A ground-state bootstrap for a spin-½ chain with XIX, XZ and Z terms

Each site n ∈ ℤ has a spin ½, with Pauli matrices Xₙ, Yₙ, Zₙ, and

H = Σₙ [−XₙXₙ₊₂ − 1.5 XₙZₙ₊₁ + Zₙ].

Without a trial state, bound ⟨ZₙXₙ₊₁⟩ and the energy per site, e, in every translation-invariant ground state.

Bounds are rounded outwards (lower ones down, upper ones up). Widths and percentages come from the printed bounds.

A ground state is stationary and no local operator A can lower its energy, so ⟨[H, A]⟩ = 0 and ⟨A†[H, A]⟩ ≥ 0. Here

[H, Xₙ] = 2i(Yₙ − 1.5Xₙ₋₁Yₙ),
[H, Yₙ] = 2i(−Xₙ + 1.5Xₙ₋₁Xₙ − 1.5ZₙZₙ₊₁ − Xₙ₋₂Zₙ − ZₙXₙ₊₂),
[H, Zₙ] = 2i(1.5YₙZₙ₊₁ + Xₙ₋₂Yₙ + YₙXₙ₊₂).

A semidefinite program over locally translation-invariant density matrices on four spins gives only ⟨ZₙXₙ₊₁⟩ ≥ −0.708. Each line adds one equation, or the real part of one inequality, rescaled and with its strings translated to the origin. It was picked for its gain and brevity, from up to 12 violated ones tried at that step. Its value at the previous optimum and the program's new bound follow. Any last steps that gained almost nothing are left out.
- A = 2Y₂ − 2iX₁X₂ + iZ₁Z₂: ⟨8X₁ − 12Z₁ + 23X₁Z₂ − 6Y₁Y₂ + 6Z₁X₂ + 12X₁X₃ − 6Z₁Z₃ − 4Z₁X₄⟩ ≥ 12 (was −4.24), and now ⟨ZₙXₙ₊₁⟩ ≥ −0.682.
- A = Y₁X₂ − 2iZ₁X₂ − 2Z₁Y₂: ⟨8X₁ − 20Z₁ + 7X₁Z₂ + 8Z₁X₂ + 52X₁X₃ + 8X₁Z₄ + 16X₁Z₂X₃ + 16X₁X₃Z₄⟩ ≥ 16 (was −25.07), and now ⟨ZₙXₙ₊₁⟩ ≥ −0.555.
- A = Z₁Y₂: ⟨2Z₁X₂ + 2X₁Z₂Z₃ − 2Y₁Y₂X₃ + 3Z₁Z₂Z₃ + 2Z₁Z₂X₄ − 2X₁Y₃Y₄⟩ = 0 (was −0.86), and now ⟨ZₙXₙ₊₁⟩ ≥ −0.537.
- A = 2X₂ − iY₂ + iX₁Y₂: ⟨20X₁ − 20Z₁ + 31X₁Z₂ + 8X₁X₃ − 4X₁X₂X₃ − 6X₁X₂Z₃ − 4X₁X₂X₄⟩ ≥ 20 (was 17.95), and now ⟨ZₙXₙ₊₁⟩ ≥ −0.508.

Starting afresh from ⟨ZₙXₙ₊₁⟩ ≤ 0.708:
- A = Z₁Y₂: ⟨2Z₁X₂ + 2X₁Z₂Z₃ − 2Y₁Y₂X₃ + 3Z₁Z₂Z₃ + 2Z₁Z₂X₄ − 2X₁Y₃Y₄⟩ = 0 (was 1.41), and now ⟨ZₙXₙ₊₁⟩ ≤ 0.701.
- A = 2Z₁ + X₂ − 2iY₁Z₂: ⟨10Z₁ − 51X₁Z₂ − 12Y₁Y₂ + 28Z₁X₂ − 48X₁X₃ + 16X₁Z₄⟩ ≤ −24 (was 94.37), and now ⟨ZₙXₙ₊₁⟩ ≤ 0.677.
- A = 2Z₁ − iX₁Y₂ − 2iY₁Z₂: ⟨8X₁ − 12Z₁ + 49X₁Z₂ − 12Y₁Y₂ − 4Z₁X₂ + 40X₁X₃ − 12Z₁Z₃ − 16X₁Z₄ − 8Z₁X₄⟩ ≥ 24 (was 20.58), and now ⟨ZₙXₙ₊₁⟩ ≤ 0.668.

Starting afresh from e ≤ 1.704:
- A = Z₁ − iY₁Z₂: ⟨Z₁ − 6X₁Z₂ + 2Z₁X₂ − 6X₁X₃ + 2X₁Z₄⟩ ≤ −3 (was 10.51), and now e ≤ 0.554.
- A = X₁ − X₁X₂ + iY₁X₂: ⟨5X₁ − 5Z₁ + 6X₁Z₂ + 2Z₁X₂ − 2Z₁Z₂ − X₁X₃ − 3X₁Z₂X₃⟩ ≥ 2 (was −12.58), and now e ≤ −0.154.
- A = 2X₂ − Z₂ + 2iX₁Y₂: ⟨12X₁ − 24Z₁ − 2X₁X₂ + 51X₁Z₂ + 6Z₁Z₂ + 20X₁X₃ − 8X₁Z₃ + 4Z₁X₃ − 8X₁X₄⟩ ≥ 24 (was −3.04), and now e ≤ −0.354.

The state may be averaged over complex conjugation and over the Pauli strings that commute with H, which settles many equations. With the remaining ones that fit the window (for single strings A within it), and the inequalities of all A on k adjacent spins, the bounds are as follows. Widths are those of e, relative to the estimate |e| ≈ 2.06833 from the trial state below.

spins | k | equations | ⟨ZₙXₙ₊₁⟩ | e | width / |e| | time
3 | 1 | 1 | −0.708 to 0.708 | −2.218 to −0.387 | 89% | 0.06 s
4 | 2 | 6 | −0.334 to 0.615 | −2.140 to −0.775 | 66% | 0.1 s
5 | 3 | 28 | 0.270 to 0.574 | −2.0837 to −1.070 | 49% | 2 s
6 | 3 | 120 | 0.277 to 0.573 | −2.0835 to −1.077 | 49% | 43 s

A matrix-product state of bond dimension 16 has ⟨ZₙXₙ₊₁⟩ = 0.5703 and proves e ≤ −2.06833. On five spins:

conditions | ⟨ZₙXₙ₊₁⟩
equations only | −0.572 to 0.614
equations, k = 1 | −0.546 to 0.593
equations, k = 2 | −0.238 to 0.579
equations, k = 3 | 0.270 to 0.574
e ≤ −2.06833 only | 0.527 to 0.614
equations, k = 3, e ≤ −2.06833 | 0.559 to 0.574

The interval from commutators, of width 0.304, is 3.5 times wider than the one from the trial energy, of width 0.087. On five spins positivity alone gives e ≥ −2.0874, and commutators raise that to −2.0837, closing about 19% of its gap to −2.06833. Without a trial state, the best bounds are 0.277 ≤ ⟨ZₙXₙ₊₁⟩ ≤ 0.573 and −2.0835 ≤ e ≤ −1.077. They come from the first table's row for six spins. The programs' certificates are not printed.